Necessary and sufficient conditions for the well r²e^(−r) to bind

In the continuum in three dimensions, H = −∇² − g v(r) (ħ = 1, mass ½), with v(r) = r²e^(−r). For angular momenta ℓ = 0, 1, 2, 4, 5, 6 and 10, bound the coupling at which the first bound state appears.

Bounds and their coefficients are rounded outwards (lower bounds down, sufficient couplings up). The table of lower bounds and the errors come from the printed numbers.

With t = ln r and λ = ℓ + ½, a sector binds exactly when some w(t), which stands for √r times the radial function, has ∫(w′² + λ²w²) dt < g∫q w² dt, where q = r²v. Hölder's inequality and the sharp Sobolev inequality on the line then require g^p I(p) ≥ C(2λ)^(2p−1), with I(p) = ∫q^p dt and C = p^p Γ(p)²/((p − 1)^(p−1) Γ(2p)) (Glaser–Martin–Grosse–Thirring). p = 1 is Bargmann's condition.

I(1) = ∫ r³e^(−r) dr = 6, so g ≥ λ/3
I(5/4) = ∫ r⁴e^(−5r/4) dr = 7.86432, so g ≥ 0.49526λ^(6/5)
I(3/2) = ∫ r⁵e^(−3r/2) dr = 2560/243 ≈ 10.5350, so g ≥ 0.53140λ^(4/3)
I(2) = ∫ r⁷e^(−2r) dr = 315/16 = 19.6875, so g ≥ 0.52048λ^(3/2)
I(3) = ∫ r¹¹e^(−3r) dr = 492800/6561 ≈ 75.1105, so g ≥ 0.45766λ^(5/3)
I(4) = ∫ r¹⁵e^(−4r) dr = 638512875/2097152 ≈ 304.467, so g ≥ 0.41077λ^(7/4)
I(6) = ∫ r²³e^(−6r) dr = 2505147019375/459165024 ≈ 5455.88, so g ≥ 0.35559λ^(11/6)
p → ∞ is Hardy's bound. q peaks at r ≈ 4.00, where dq/dr = r³(4 − r)e^(−r) vanishes, and q ≤ 4.6889 gives g ≥ 0.21326λ².

The resulting lower bounds on g are:
ℓ | p = 1 | 5/4 | 3/2 | 2 | 3 | 4 | 6 | ∞
0 | 0.166 | 0.2155 | 0.2108 | 0.184 | 0.144 | 0.122 | 0.0997 | 0.0533
1 | 0.500 | 0.805 | 0.912 | 0.9561 | 0.899 | 0.835 | 0.747 | 0.479
2 | 0.833 | 1.48 | 1.80 | 2.057 | 2.107 | 2.041 | 1.90 | 1.33
4 | 1.50 | 3.01 | 3.94 | 4.96 | 5.61 | 5.7111 | 5.60 | 4.31
5 | 1.83 | 3.83 | 5.15 | 6.71 | 7.84 | 8.113 | 8.096 | 6.45
6 | 2.16 | 4.68 | 6.44 | 8.62 | 10.36 | 10.86 | 10.997 | 9.01
10 | 3.50 | 8.32 | 12.2 | 17.7 | 23.0 | 25.1 | 26.49 | 23.5

Martin's s-wave condition is g² ∫v dr ∫r²v dr ≥ 1. Here ∫v dr = 2 and ∫r²v dr = 24, so g ≥ 0.144.

Any trial w gives a sufficient coupling, the left side's integral over the right's. Calogero's has a kink at r = R, and the Sobolev optimizers are smooth.
ℓ = 0: √min(r/R, R/r) with R = 3.8 gives 1/4.1414, or 0.242. √sech(ln(r/3.6)) gives (3π/8)/5.36351, or 0.2197.
ℓ = 1: min(r/R, R/r)^(3/2) with R = 3.9 gives 3/2.4208, or 1.240. sech(3 ln(r/3.8)/2) gives 4/4.16754, or 0.95980.
ℓ = 2: min(r/R, R/r)^(5/2) with R = 3.9 gives 5/1.6611, or 3.02. sech²(5 ln(r/3.8)/4) gives 8/3.75699, or 2.1294.
ℓ = 4: min(r/R, R/r)^(9/2) with R = 4 gives 9/0.99646, or 9.04. sech³(3 ln(r/3.9)/2) gives (576/35)/2.87792788, or 5.7185.
ℓ = 5: min(r/R, R/r)^(11/2) with R = 4 gives 11/0.82663, or 13.31. sech³(11 ln(r/3.9)/6) gives (704/35)/2.45903, or 8.180.
ℓ = 6: min(r/R, R/r)^(13/2) with R = 4 gives 13/0.70531, or 18.5. sech⁵(13 ln(r/3.9)/10) gives (6656/231)/2.61273, or 11.029.
ℓ = 10: min(r/R, R/r)^(21/2) with R = 4 gives 21/0.44260, or 47.5. sech⁸(21 ln(r/3.9)/16) gives (688128/12155)/2.11665, or 26.747.

A validated node count gives the true thresholds, and relative errors are measured from the middle of its interval. The table has them for the better upper bound and for the best finite p above. Its last columns share out the latter's loss, unless that is negligible, between the two inequalities, in the true state (uncertified).
ℓ | between | upper bound's error | p | its error | Hölder's share | Sobolev's
0 | 0.21685 and 0.21686 | 1.3% | 5/4 | 0.62% | 70% | 30%
1 | 0.959036 and 0.959037 | 0.080% | 2 | 0.31% | 82% | 18%
2 | 2.12076 and 2.12077 | 0.41% | 3 | 0.65% | 64% | 36%
4 | 5.71634 and 5.71635 | 0.038% | 4 | 0.092% | 75% | 25%
5 | 8.1524 and 8.1525 | 0.34% | 4 | 0.48% | 57% | 43%
6 | 11.0145 and 11.0146 | 0.13% | 6 | 0.16% | 58% | 42%
10 | 26.7262 and 26.7263 | 0.078% | 6 | 0.88% | 53% | 47%